The double occupancy of C2 in cyclopentadienethione from energy bounds alone

Cyclopentadienethione, C₅H₄S, is the planar ring C(S)–CH–CH–CH–CH, numbered 1 to 5 in that order, with S6 on C1. The ring atoms lie on a circle in the yz plane, with z pointing from its centre to C1 and numbers increasing from +z towards +y, and outside bonds are radial. Its bonds, and their symmetric copies, are C1–C2 = 1.48, C2–C3 = 1.36, C3–C4 = 1.48, C1–S6 = 1.63 and C–H = 1.09 Å. Ĥ is the Coulomb Hamiltonian of 6 π electrons (44 more are frozen) in 6 orbitals: π₁² π₂² π₃² of Hartree–Fock (RHF) in cc-pVDZ, and the 3 virtual π combinations closest to the STO-3G space. Its rounded integrals define a finite-basis problem, not the continuum one. Energies are in mEh, with totals counted from E(RHF) = −589.152 Eh. The Fock levels are π₁ −519 (23% on C1), π₂ −373 (51% on S6), π₃ −331 (33% each on C2 and C5), π₄ 67 (33% on S6), π₅ 330 (35% on C1) and π₆ 341 (33% each on C3 and C4). Percentages are uncertified weights of orbitals on atoms and, below, of vectors in excitations i → a of the RHF determinant (only the largest are listed).

ψ is the lowest of 95 ¹A₁ states (in C₂v), and A is the double occupancy of C2, n↑n↓ in its atomic π orbital, averaged over its C₂v images. Operators are projected on these states. Atomic orbitals are the valence STO-3G functions, projected on the active orbitals and Löwdin-orthogonalized. Enclose ⟨A⟩ in ψ from the concavity of the lowest energy of Ĥ + λA, using a sharp floor under the second level and these trial states, found anew at each λ in fixed orbitals: configuration interaction truncated by excitation rank. Bounds are rounded outwards. Widths are taken from the printed bounds; other table entries, intermediate steps and diagnostics use unrounded values.

As exceptions, the worked example's bounds on ⟨A⟩, its δ, each λ* and ratios quoted in the text come from the printed numbers. The Ritz bound U is rounded up, and Temple's L down.

The RHF value is 0.275. A's spectrum lies between A₋ = 0 and A₊ = 1. With ψ as a trial state, the lowest ¹A₁ level of Ĥ + λ(A − 0.27) obeys E₀(λ) ≤ E₀(0) + λ(⟨A⟩ − 0.27). So ⟨A⟩ is enclosed by a Ritz bound U ≥ E₀(0) and Temple's L = E − σ²/(β − E) ≤ E₀(±λ), where E and σ are a trial state's mean energy and spread. β is the second level (at λ = 0, 26% π₁ → π₄) rounded down, and is proved by an untimed Cholesky factorization after lifting the lowest state. λ is in mEh.

CISDT (64 functions) has U = −72.0. At λ = 500, L = −134.21 − 112.81²/(97 + 134.21) ≈ −189.3, so ⟨A⟩ ≥ 0.27 + (−189.3 + 72.0)/500 ≈ 0.03. At λ = −500, L = −72.35 − 31.731²/(176 + 72.35) ≈ −76.5, so ⟨A⟩ ≤ 0.27 + (−72.0 + 76.5)/500 ≈ 0.28.
λ | E | σ | β | L | ⟨A⟩
−2000 | −649.3 | 208 | −566 | −1167.3 | ≤ 0.82
−1000 | −172.5 | 50.2 | −3 | −187.4 | ≤ 0.39
−500 | −72.3 | 31.7 | 176 | −76.5 | ≤ 0.28
−200 | −62.4 | 59.5 | 222 | −75.0 | ≤ 0.29
−100 | −65.9 | 68.7 | 223 | −82.3 | ≤ 0.38
0 | −72.1 | 77.4 | 208 | −93.5 | –
100 | −80.8 | 85.5 | 188 | −108.0 | ≥ −0.09
200 | −91.6 | 93.1 | 167 | −125.2 | ≥ 0.00
500 | −134.2 | 113 | 97 | −189.3 | ≥ 0.03
1000 | −227.8 | 137 | −28 | −321.9 | ≥ 0.02
2000 | −454.6 | 168 | −289 | −624.3 | ≥ −0.01

Summed over excited states, the uncertified curvature −E₀″(0) is χ = 2×0.0891²/425 (37% π₃ → π₆) + 2×0.102²/494 (55% π₁ → π₄) + 2×0.142²/570 (27% π₁ → π₅) + 2×0.0943²/623 (28% π₁ π₂ → π₄²) + … ≈ 0.000249. If the uncertainty δ = U − L(0) = 21.5 and χ stayed constant, ±λ would give a width of 2δ/λ + χλ, which is least, 0.21, at λ* = √(43.0/0.000249) ≈ 420. Of the actual 0.25, rounding aside, about 52% comes from curvature, 40% from the errors of L and the rest from the error of U. Upper bounds E cannot replace L: doing so at λ = ±50 would claim [0.1890, 0.2013], and miss the true 0.1851.

For each trial space, trying round λ in a range set by λ*, the excitation gap and A's spread, and with the width in units of 0.0894, the distance from RHF's 0.2745 to the uncertified true 0.1851:
trial | dimension | ms each | δ | λ* | best λ tried | lower | upper | width
RHF | 1 | <0.1 | 250 | 1400 | 200, −500 | A₋ | 0.8 | 8.9
CISD | 31 | 0.3 | 23 | 430 | 500, −200 | A₋ | 0.31 | 3.5
CISDT | 64 | 0.5 | 22 | 420 | ±500 | 0.03 | 0.28 | 2.8
CISDTQ | 89 | 0.7 | 0.64 | 72 | 100, −50 | 0.164 | 0.203 | 0.44
CISDTQ5 | 94 | 0.8 | 0.51 | 64 | ±50 | 0.166 | 0.201 | 0.39

From CISDT to CISDTQ5, δ shrinks 43-fold and the width 7.1-fold. The RHF value, 0.2745, is first excluded by CISDTQ, and CISDTQ5 proves that correlation in this space lowers ⟨A⟩ by 0.073 to 0.109.